Is there a bond in the 6hσ state of BeHe⁵⁺?

An electron in ℝ³ has H = −½Δ − 4/r_A − 2/r_B in atomic units, with A and B fixed R apart. In ξ = (r_A+r_B)/R and η = (r_B−r_A)/R, the level that becomes 6h in the united atom, 6hσ, has axial angular momentum m = 0, no node in ξ and 5 nodes in η. With its energy E(R), does W = E + 8/R have a well, or dip under its limit at infinite R?

Bounds are rounded outwards (lower ones down, upper ones up), with distances after "good to" rounded up. The percentage and the limit on t come from the printed numbers, and are rounded down.

The levels 1sσ, 2pσ, … differ only in η nodes and never cross. At large R the first 5 go to A's n = 1 to 3 and B's n = 1 to 2, so 6hσ ends at −1/2 on A (in a tie B's state is lower, as it feels the larger neighbour), with n = 4 and parabolic numbers n₁ = 0, n₂ = 3. There W ≈ −1/2 + 6/R − 9/R² − 39/R³ (uncertified), which repels at long range through the charges 2 and 3 of the fragments.

With E = −2p²/R², 2r_Ar_B(H−E) is the sum of X = −∂(ξ²−1)∂ + p²(ξ²−1) − 6Rξ on ξ > 1 and Y = −∂(1−η²)∂ + p²(1−η²) − 2Rη on |η| < 1. X's lowest eigenvalue α and Y's sixth β grow with p and cancel at the level, so 6hσ lies above a trial energy exactly when α + β > 0 there. On Laguerre and Legendre series, X and Y are diagonal plus a sum of squares. Dropping the squares beyond a cut gives exact floors under α and β, and zeroing the coefficients beyond it gives ceilings. At R = 14, cuts at N Laguerre and L Legendre terms give:
N | L | W ≥ | W ≤ | above −1/2?
2 | 7 | −0.967 | −0.035 | undecided
2 | 9 | −0.297 | −0.108 | yes
2 | 11 | −0.175 | −0.137 | yes
2 | 13 | −0.149 | −0.143 | yes
3 | 15 | −0.144 | −0.143 | yes

By the virial theorem the product RE falls as R grows, with slope −⟨−½Δ⟩. So a floor under E at R keeps W ≥ −1/2 inwards as far as (RE + 8)/(−1/2). From R = 80:
E(80) ≥ −0.527, so RW ≥ 80×(−0.527) + 8 = −34.16, good to 69.
E(69) ≥ −0.532, so RW ≥ 69×(−0.532) + 8 = −28.708, good to 58.
E(58) ≥ −0.538, so RW ≥ 58×(−0.538) + 8 = −23.204, good to 47.
E(47) ≥ −0.548, so RW ≥ 47×(−0.548) + 8 = −17.756, good to 36.
E(36) ≥ −0.564, so RW ≥ 36×(−0.564) + 8 = −12.304, good to 25.
E(25) ≥ −0.598, so RW ≥ 25×(−0.598) + 8 = −6.95, good to 14.
E(14) ≥ −0.716, so RW ≥ 14×(−0.716) + 8 = −2.024, good to 4.1.
E(4.1) ≥ −0.544, so RW ≥ 4.1×(−0.544) + 8 = 5.7696, which isn't negative.
These 8 steps (70 ms) prove W ≥ −1/2 for all R ≤ 80. They exclude neither a well above −1/2 nor one beyond 80. The 6/R alone would allow steps of 6/(1/2) ≈ 12; the first is 11, and the shortest but the last 9.9.

At R = 14, E ≤ −0.7151 lies at least 0.215 under −1/2, which is at least 37.6% of the repulsion 8/14. Multiplying both charges by t and dividing R by t multiplies E by t² and the repulsion by t³, so 6hσ would dip under its limit for t < 0.376.